A sum of squares for six Majorana fermions with six couplings

The γᵢ are Hermitian, with γᵢγⱼ + γⱼγᵢ = 2δᵢⱼ, and act on 8 states, of both fermion parities. A string is a Hermitian product such as iγ₁γ₂, and squares to 1. Enclose the lowest eigenvalue E₀ of
  (a) H = iγ₁γ₃ − 3γ₁γ₂γ₃γ₆ + 4γ₁γ₃γ₄γ₅ + 3γ₂γ₃γ₄γ₅ + 2γ₂γ₃γ₄γ₆ − γ₃γ₄γ₅γ₆
  (b) H = iγ₁γ₃ + γ₁γ₂γ₃γ₆ + γ₁γ₃γ₄γ₅ − 3γ₂γ₃γ₄γ₅ + 4γ₂γ₃γ₄γ₆ − 2γ₃γ₄γ₅γ₆

Bounds are rounded outwards (lower ones down, upper ones up). Unless stated otherwise, percentages come from the rounded numbers as printed.

(a) Giving each term its own lowest eigenvalue, E₀ ≥ −14. The aim is to write the energy as a constant plus squares A†A, whose means cannot be negative. Take
  A₁ = 2iγ₁γ₃ − 12γ₁γ₃γ₄γ₅ + 2γ₂γ₃γ₄γ₆ − 3γ₁γ₂γ₅γ₆ + 9γ₂γ₄γ₅γ₆
    A₁² = 242 + 48iγ₄γ₅ − 36iγ₁γ₂γ₃γ₄γ₅γ₆ − 48γ₁γ₂γ₅γ₆ + 72γ₂γ₃γ₄γ₆ − 216γ₁γ₂γ₃γ₆ − 12γ₁γ₃γ₄γ₅
  A₂ = 6 + iγ₁γ₃ + 4γ₁γ₃γ₄γ₅ + 3γ₂γ₃γ₄γ₅ + γ₂γ₃γ₄γ₆ − γ₃γ₄γ₅γ₆
    A₂² = 64 + 12iγ₁γ₃ + 48γ₁γ₃γ₄γ₅ + 36γ₂γ₃γ₄γ₅ + 12γ₂γ₃γ₄γ₆ − 12γ₃γ₄γ₅γ₆ − 8iγ₄γ₅ + 8γ₁γ₂γ₅γ₆
Let W = A₁² + 6A₂², and compare it with the energy term by term:
operator | coefficient in W | in 72H
iγ₁γ₃ | 6·12 = 72 | 72
γ₁γ₂γ₃γ₆ | −216 | −216
γ₁γ₃γ₄γ₅ | −12 + 6·48 = 276 | 288
γ₂γ₃γ₄γ₅ | 6·36 = 216 | 216
γ₂γ₃γ₄γ₆ | 72 + 6·12 = 144 | 144
γ₃γ₄γ₅γ₆ | 6·(−12) = −72 | −72
iγ₄γ₅ | 48 + 6·(−8) = 0 | 0
iγ₁γ₂γ₃γ₄γ₅γ₆ | −36 | 0
γ₁γ₂γ₅γ₆ | −48 + 6·8 = 0 | 0
1 | 242 + 6·64 = 626 | 0
So 72H = W − 626 + 12γ₁γ₃γ₄γ₅ + 36iγ₁γ₂γ₃γ₄γ₅γ₆. As ⟨W⟩ ≥ 0 and no string's mean exceeds 1 in size, E₀ ≥ (−626 − 12 − 36)/72 = −337/36 ≥ −9.3612.

For an upper bound, start from the state with iγ₁γ₃ = iγ₄γ₅ = iγ₂γ₆ = −1. With c = cos θ and s = sin θ, U = exp(iθG/2) has U†PU = cP + i·sPG if P anticommutes with G. Apply U in turn for
  G = iγ₁γ₂, c₁ = 15/17, s₁ = 8/17
  G = γ₁γ₂γ₄γ₆, c₂ = 12/13, s₂ = 5/13
Only products of the fixed strings have nonzero means in the starting state, so ⟨iγ₁γ₃⟩ = −c₁c₂ = −180/221, ⟨γ₁γ₂γ₃γ₆⟩ = c₂ = 12/13, ⟨γ₁γ₃γ₄γ₅⟩ = −c₁ = −15/17, ⟨γ₂γ₃γ₄γ₅⟩ = −s₁ = −8/17, ⟨γ₂γ₃γ₄γ₆⟩ = −c₁s₂ = −75/221, ⟨γ₃γ₄γ₅γ₆⟩ = 0. This gives ⟨H⟩ = −180/221 − 3·(12/13) + 4·(−15/17) + 3·(−8/17) + 2·(−75/221) = −2034/221 ≤ −9.2036.

Hence −9.3612 ≤ E₀ ≤ −9.2036, a gap of 1.7% of the trial energy's depth below the spectrum's mean (at 0). Numerically (uncertified) E₀ ≈ −9.3143, so the upper bound has 70% of the slack. Of the unrounded lower bound's slack in the ground state, in shares rounded to add up, the squares in turn hold 8%, 43%, and the leftover terms 49%.

(b) Term by term, E₀ ≥ −12. Take
  A₁ = 6γ₁γ₃γ₄γ₅ − 3γ₁γ₄ − iγ₂γ₆ + 5γ₁γ₂γ₅γ₆ + 5γ₂γ₄γ₅γ₆
    A₁†A₁ = 96 + 12iγ₁γ₂γ₃γ₄γ₅γ₆ + 60γ₂γ₃γ₄γ₆ + 60γ₁γ₂γ₃γ₆ + 30γ₂γ₄γ₅γ₆ − 30γ₁γ₂γ₅γ₆ − 10iγ₁γ₅ + 10iγ₄γ₅
  A₂ = 6γ₃ + γ₅ − iγ₁ − γ₁γ₄γ₅ + 3γ₂γ₄γ₅ − 3γ₂γ₄γ₆ − 2γ₄γ₅γ₆
    A₂†A₂ = 61 + 12iγ₁γ₃ + 12γ₁γ₃γ₄γ₅ − 36γ₂γ₃γ₄γ₅ + 36γ₂γ₃γ₄γ₆ − 24γ₃γ₄γ₅γ₆ + 2iγ₁γ₅ − 6γ₂γ₄γ₅γ₆ − 2iγ₄γ₅ + 6γ₁γ₂γ₅γ₆
Let W = A₁†A₁ + 5A₂†A₂:
operator | in W | in 60H
iγ₁γ₃ | 5·12 = 60 | 60
γ₁γ₂γ₃γ₆ | 60 | 60
γ₁γ₃γ₄γ₅ | 5·12 = 60 | 60
γ₂γ₃γ₄γ₅ | 5·(−36) = −180 | −180
γ₂γ₃γ₄γ₆ | 60 + 5·36 = 240 | 240
γ₃γ₄γ₅γ₆ | 5·(−24) = −120 | −120
iγ₁γ₂γ₃γ₄γ₅γ₆ | 12 | 0
γ₂γ₄γ₅γ₆ | 30 + 5·(−6) = 0 | 0
γ₁γ₂γ₅γ₆ | −30 + 5·6 = 0 | 0
iγ₁γ₅ | −10 + 5·2 = 0 | 0
iγ₄γ₅ | 10 + 5·(−2) = 0 | 0
1 | 96 + 5·61 = 401 | 0
So 60H = W − 401 − 12iγ₁γ₂γ₃γ₄γ₅γ₆. Thus E₀ ≥ (−401 − 12)/60 = −413/60 ≥ −6.8834.

For an upper bound, start from the uniform mixture with γ₁γ₃γ₄γ₅ = γ₂γ₃γ₄γ₆ = −1. Apply U in turn for
  G = iγ₅γ₆, c₁ = 15/17, s₁ = 8/17
  G = iγ₁γ₆, c₂ = 12/13, s₂ = 5/13
  G = γ₁γ₂γ₄γ₆, c₃ = 24/25, s₃ = −7/25
Then ⟨iγ₁γ₃⟩ = c₁c₂s₃ = −252/1105, ⟨γ₁γ₂γ₃γ₆⟩ = 0, ⟨γ₁γ₃γ₄γ₅⟩ = −c₁c₂ = −180/221, ⟨γ₂γ₃γ₄γ₅⟩ = s₁ = 8/17, ⟨γ₂γ₃γ₄γ₆⟩ = −c₁c₂c₃ = −864/1105, ⟨γ₃γ₄γ₅γ₆⟩ = c₁s₂ = 75/221. This gives ⟨H⟩ = −252/1105 − 180/221 − 3·(8/17) + 4·(−864/1105) − 2·(75/221) = −6918/1105 ≤ −6.2606.

Hence −6.8834 ≤ E₀ ≤ −6.2606, a gap of 9.9% of the trial energy's depth below the spectrum's mean (at 0). Numerically E₀ ≈ −6.7446, so the upper bound has 78% of the slack. The squares hold 48%, 52%, and the leftover terms 0%.